Delsarte–Yudin bounds for 42 particles on a circle with the soft-core repulsion 1/(1 + (r/0.8)³)

N = 42 classical particles lie on the unit circle in ℝ², and r is the chord between two. The energy E sums 1/(1 + (r/0.8)³) over all 861 pairs, and E₀ is its minimum. Particles may coincide.

Bounds, including those on the energy's second difference in N, are rounded outwards (lower ones down, upper ones up). Gaps and the slack on the trial come from the printed bounds.

Write 1/(1 + (r/0.8)³) as f(t), with t = x·y = 1 − r²/2. For a pair at the angle θ put P_k(t) = cos kθ. By the addition theorem, each structure factor S_k = 1 + (1/21) Σ_pairs P_k(t) is a sum of squares. For h = Σ c_k P_k,
E = 882 c₀ − 21 h(1) + Σ_pairs (f − h) + 21 Σ_(k≥1) c_k S_k,
so E₀ ≥ 882 c₀ − 21 h(1) if h ≤ f and c₁, c₂, … ≥ 0. Numerically f = 0.328 + 0.407 P₁ + 0.198 P₂ + 0.0769 P₃ + 0.0193 P₄ − 0.00253 P₅ − 0.00792 P₆ − 0.00717 P₇ + … The negative P₅ term rules out h = f.

Linear programs find h, and interval arithmetic proves h ≤ f. The dual optimum (uncertified) gives a particle w partners at each contact point t, and its first negative S_k shows the least degree worth trying next.
degree | t (w) with w ≥ 0.01 | f(t) | lower bound | next S_k ≤ −0.002 (k ≤ 42) | seconds
1 | −0.024 (41) | 0.149 | 127 | S₂ = −40 | 0.09
2 | −1 (13.9), 0.475 (27.1) | 0.06, 0.322 | 201.1 | S₃ = −40 | 0.04
3 | −0.711 (20.8), 0.685 (20.2) | 0.075, 0.506 | 247.0 | S₄ = −40 | 0.09
4 | −1 (7.6), −0.427 (14.8), 0.585 (13.5), 1 (5.1) | 0.06, 0.096, 0.404, 1 | 260.232 | S₅ = −13 | 0.07
5 | −0.999 (7), −0.499 (14), 0.5 (14), 1 (6) | 0.06, 0.09, 0.339, 1 | 260.76835 | S₈ = −0.43 | 0.09
8 | −1 (7), −0.5 (14), 0.5 (14), 1 (6) | 0.06, 0.09, 0.339, 1 | 260.768365 | – | 0.07

The best of 300 descents puts the particles on 6 sites, to within r = 0.02: 6 sites holding 7. Pairs of sites lie at t = −1 (×3), −1/2 (×6), 1/2 (×6). Its S_k start 0, 0, 0, 0, 0, 42, 0. Its verified energy gives 260.768365 ≤ E₀ ≤ 260.768366. Random positions average 282.41, so the correlation energy (the amount that the upper bound saves) is 21.64. Relative to the correlation energy, the gap is 618% at degree 1, 276% at 2, 64% at 3, 2.5% at 4, under 0.0001% at 5 and under 0.0001% at 8.

A short certificate is exactly
h = 0.319459 + 0.39302 P₁ + 0.1896 P₂ + 0.07367 P₃ + 0.02101 P₄ + 0.00324 P₅,
with h ≤ f proved on 32 subintervals. It has h(1) = 0.999999 against f(1) = 1, so E₀ ≥ 260.76285. Its slack on the trial is 0.00552. From unrounded values, the S_k supply under 0.1% of that. The table shares out the rest, assigning the trial's pairs to the nearest local minimum of f − h.
t | P₁, P₂, P₃, P₄, P₅ | f | h | pairs | share of slack
−0.996 | −0.996, 0.984, −0.964, 0.937, −0.902 | 0.060320 | 0.060309 | 147 | 30.4%
−0.499 | −0.499, −0.502, 1, −0.496, −0.505 | 0.089778 | 0.089776 | 294 | 12.1%
0.5 | 0.5, −0.5, −1, −0.5, 0.5 | 0.338624 | 0.338614 | 294 | 55.2%
1 | 1, 1, 1, 1, 1 | 1.000000 | 0.999999 | 126 | 2.3%

The same h gives E₀ ≥ 0.1597295N² − 0.4999995N for every N.
N | lower | trial's sites × occupancy | upper
40 | 235.567 | 4×7 + 2×6 | 235.838
41 | 248.005 | 5×7 + 1×6 | 248.177
42 | 260.76285 | 6×7 | 260.768366
43 | 273.839 | 1×8 + 5×7 | 274.033
44 | 287.236 | 2×8 + 4×7 | 287.528
With the best bounds for 42, this puts E₀(43) − 2E₀(42) + E₀(41) between 0.30 and 0.68.

Must particles come close? If all pairs have r ≥ r₀, h ≤ f is only needed there, and degree 42 gives E ≥ 260.8325 for r₀ = 0.02. That exceeds the upper bound, so every ground state has a pair with r < 0.02.